Periodic minorants for the fluxonium potential 2φ² − cos φ − 0.5 cos 2φ

A Josephson junction shunted by an inductor, at zero flux, has H = 4n² + V in units of its charging energy, with V = 2φ² − cos φ − 0.5 cos 2φ. Here n = −i d/dφ, and φ runs over the whole line. Bound the two lowest levels, E₀ and E₁.

Bounds, including those on π² and E₁ − E₀, are rounded outwards (lower ones down, upper ones up). Gaps come from the printed numbers.

Replacing the cosines by −1.5 leaves an oscillator of frequency √32, so E₀ ≥ 1.32 and E₁ ≥ 6.98. To do better, take a whole number M, put z = cos(φ/M), and keep the first J of the positive terms in φ² = M²[2(1 − z) + (1/3)(1 − z)² + (4/45)(1 − z)³ + …], for |φ| ≤ πM. Neumann cuts at ±πM only lower the levels, so in each parity the lesser of the inner level and the least V outside is a lower bound. With M = 2, V > 76.9 outside, as π² > 9.8, and J = 1 gives V ≥ −4z⁴ + 2z² − 16z + 16.5 inside. The inner problem's lowest even and odd states ψ have the sign of a factor G, so μₜ = ∫zᵗGψ dφ are moments of a positive measure (Handy and Bessis). Write (H − E)Gh(z) = GR, with primes for d/dz. Then ∫GRψ dφ = 0 is their recursion.
For E₀, with G = 1 and μ₀ = 1:
  R = (z² − 1)h″ + zh′ + (−4z⁴ + 2z² − 16z + 16.5 − E)h
  −4μₜ₊₄ + 2μₜ₊₂ − 16μₜ₊₁ + [0.5(2t² + 33) − E]μₜ − t(t − 1)μₜ₋₂ = 0
  μ₄ = 4.125 − 0.25E − 4μ₁ + 0.5μ₂
  μ₅ = 4.375μ₁ − 0.25Eμ₁ − 4μ₂ + 0.5μ₃
  μ₆ = (25 − 2E − 32μ₁ + 86μ₂ − 4Eμ₂ − 64μ₃)/16
At E = 1.6,
  h = z⁴ − z³ + z² − 0.4z + 0.23
  h′ = 4z³ − 3z² + 2z − 0.4
  h″ = 12z² − 6z + 2
  R = −4z⁸ + 4z⁷ − 2z⁶ − 16.4z⁵ + 47.98z⁴ − 40.7z³ + 13.76z² − 4.04z + 1.427
R is positive for −1 < z < 1, with minimum 0.0073 at z ≈ 0.687. As h > 0 too, the local energy E + R/h exceeds E, and E₀ > 1.6 (Barta).
For E₁, with G = sin(φ/4) and μ₀ = 1:
  R = (z² − 1)h″ + (2z + 1)h′ + (−4z⁴ + 2z² − 16z + 16.75 − E)h
  −4μₜ₊₄ + 2μₜ₊₂ − 16μₜ₊₁ + [0.25(4t² + 4t + 67) − E]μₜ + tμₜ₋₁ − t(t − 1)μₜ₋₂ = 0
  μ₄ = (67 − 4E − 64μ₁ + 8μ₂)/16
  μ₅ = (4 + 75μ₁ − 4Eμ₁ − 64μ₂ + 8μ₃)/16
  μ₆ = (51 − 4E − 48μ₁ + 190μ₂ − 8Eμ₂ − 128μ₃)/32
At E = 8.06,
  h = z⁶ + 0.6z⁴ + z³ + 1.24z² + 0.6z + 0.22
  h′ = 6z⁵ + 2.4z³ + 3z² + 2.48z + 0.6
  h″ = 30z⁴ + 7.2z² + 6z + 2.48
  R = −4z¹⁰ − 0.4z⁸ − 20z⁷ + 46.93z⁶ − 4z⁵ − 27.186z⁴ + 4.45z³ + 4.8556z² − 0.626z + 0.0318
R is positive for −1 < z < 1, with minimum 0.012 at z ≈ 0.0619. Also h > 0, so E₁ > 8.06.

The table has the best bounds found for other M and J too, each with an exactly checked h. Diagonalization guides the choice of M, E and the highest moment, and the times leave out the lower orders run first. The gap is from E₀'s lower bound to its best upper bound, which is given below, relative to E₁ − E₀ ≈ 6.50.

M | J | highest moment in either parity | E₀ ≥ | E₁ ≥ | gap | seconds
2 | 1 | 16 | 1.922 | 8.18 | 0.0077 | 0.3
2 | 2 | 16 | 1.9672 | 8.435 | 7.5×10⁻⁴ | 0.3
3 | 1 | 20 | 1.950 | 8.34 | 0.0034 | 0.5
3 | 3 | 24 | 1.972006 | 8.47378 | 1.2×10⁻⁵ | 0.7
4 | 4 | 32 | 1.97208421 | 8.474619 | 1.5×10⁻⁷ | 2
5 | 8 | 40 | 1.9720841 | 8.474632801 | 1.7×10⁻⁷ | 3

For M = 3 and J = 3 the potential is −16z⁶ + 24z⁴ − 5.6z³ + 1.8z² − 49.8z + 44.1. Moments up to z⁸, z¹², z¹⁶, z²⁰ and z²⁴ give E₀ ≥ 0.6, 1.908, 1.9704, 1.97197 and 1.972006.

From above, a Gaussian of variance v, and φ times it, have the energies
  1/v + 2v − exp(−0.5v) − 0.5 exp(−2v)
  3/v + 6v − (1 − v) exp(−0.5v) − 0.5(1 − 4v) exp(−2v)

oscillator states of each parity | v | E₀ ≤ | E₁ ≤
1 | 0.7 | 2.001 | 8.497
4 | 0.5 | 1.9720915 | 8.474694
12 | 0.5 | 1.97208519 | 8.474632827
45 | 0.3 | 1.97208519 | 8.474632827

So the best bounds put the transition energy E₁ − E₀ in [6.50254761, 6.50254862].